The ³H terms of f⁴ with Coulomb repulsion: a test of Hund's first rule by pair counting

Four electrons occupy the 14 states of one l = 3 shell, as in Pm³⁺, without spin–orbit coupling. They interact with the Slater–Condon parameters F₂ = 340, F₄ = 49 and F₆ = 5 cm⁻¹ (F₂ = F²/225, F₄ = F⁴/1089, F₆ = F⁶/7361.64, and F⁰ is dropped). Bound E, the lowest of the four ³H terms, and compare it with the term that Hund's rules pick.

Bounds are rounded outwards (lower ones down, upper ones up). Gaps and percentages come from the printed numbers.

H = Σ V_λ n_λ, where n_λ counts the pairs of orbital angular momentum λ, and the V_λ for λ = 0, 1, … are
¹S: 60 F₂ + 198 F₄ + 1716 F₆ = 38682
³P: 45 F₂ + 33 F₄ − 1287 F₆ = 10482
¹D: 19 F₂ − 99 F₄ + 715 F₆ = 5184
³F: −10 F₂ − 33 F₄ − 286 F₆ = −6447
¹G: −30 F₂ + 97 F₄ + 78 F₆ = −5057
³H: −25 F₂ − 51 F₄ − 13 F₆ = −11064
¹I: 25 F₂ + 9 F₄ + F₆ = 8946
Hund's term ⁵I occurs once and contains the determinant with m = 3, 2, 1, 0 up. That has n₁ = 3/7, n₃ = 5/3 and n₅ = 82/21, so E(⁵I) = −49455.

Minimizing ⟨H⟩ over mean n_λ ≥ 0, under conditions that every state obeys, bounds E from below. Of the 6 pairs, spin 1 makes Y = n₁ + n₃ + n₅ = S(S + 1)/2 + 3·4·2/8 = 4 triplets. L = 5 fixes X = 2 n₁ + 6 n₂ + 12 n₃ + 20 n₄ + 30 n₅ + 42 n₆ at 30 + 4·2·12 = 126. So E ≥ −45649, at n₃ = 17/9, n₄ = 2 and n₅ = 19/9. The squares of the charge and spin multipoles of rank k ≤ 6 can't be negative: G_k = 4 + 2 Σ R_k n_λ ≥ 0 and G′_k = 12 + 2 (Σ_(λ odd) − 3 Σ_(λ even)) R_k n_λ ≥ 0, with the 6j symbol R_k = 7(−1)^λ{3 3 λ; 3 3 k}. With v particles unpaired (the seniority), the quasi-spin Casimir gives n₀ = (4 − v)(12 − v)/28. The levels divide into 1 with v = 2 and 3 with v = 4, so n₀ ≤ 5/7.

Each step imposes the violated condition that raises the bound most.
1. G₂ = 4 + (60 n₀ + 45 n₁ + 19 n₂ − 10 n₃ − 30 n₄ − 25 n₅ + 25 n₆)/30 is −7/18 there. Imposing G₂ ≥ 0 gives E ≥ −43571, at n₂ = 5/16, n₃ = 79/48, n₄ = 27/16 and n₅ = 113/48.
Now all 12 hold. The linear program's multipliers give a certificate, in which no term after the first is negative in this sector. Using Σ n_λ = 6,
H = −43570.875 + 25546.5 n₀ + 6051.5 n₁ + 6583.5 n₆ + 5343.75 G₂ − 5817 (Y − 4) − 108.0625 (X − 126) ≥ −43570.875.

The best ³H vector in 11 determinants, with n_λ ≈ 0.10, 0.27, 0.68, 0.92, 1.15, 2.81, 0.07, gives E ≤ −31993. Its excess of 11578 over −43571 comes from the certificate's terms (multiplier times value in the unrounded state), led by 5343.75·1.29 for G₂ (60%), 25546.5·0.100 for n₀ (22%), 6051.5·0.268 for n₁ (14%) and 6583.5·0.0731 for n₆ (4%). The linear program (2 ms) leaves a gap of 66% of 17462, that vector's distance to ⁵I. For O cubic in the fermion operators, O†O + OO† ≥ 0 has no three-body part. These T1 and T2 conditions (80 ms) raise the bound to −40321 (gap 48%).
So 9134 ≤ E − E(⁵I) ≤ 17462 cm⁻¹, with the lower bound from the run with T1 and T2, whose own certificate isn't printed. The ³H terms obey Hund's first rule, as the sum rules already show.

Lower and upper bounds on the lowest term of each of these types, measured from ⁵I:
term | how many | linear program | + T1, T2 | at most
³P | 3 | 10988 | 14847 | 21259
³D | 2 | 9962 | 13637 | 20565
³F | 4 | 8423 | 12463 | 23651
³G | 3 | 6964 | 10935 | 18760
³H | 4 | 5884 | 9134 | 17462
³I | 2 | 4587 | 8126 | 24529
³K | 2 | 3673 | 9311 | 13708
³L | 1 | 4737 | 11743 | 18931
³M | 1 | 11634 | 19670 | 22351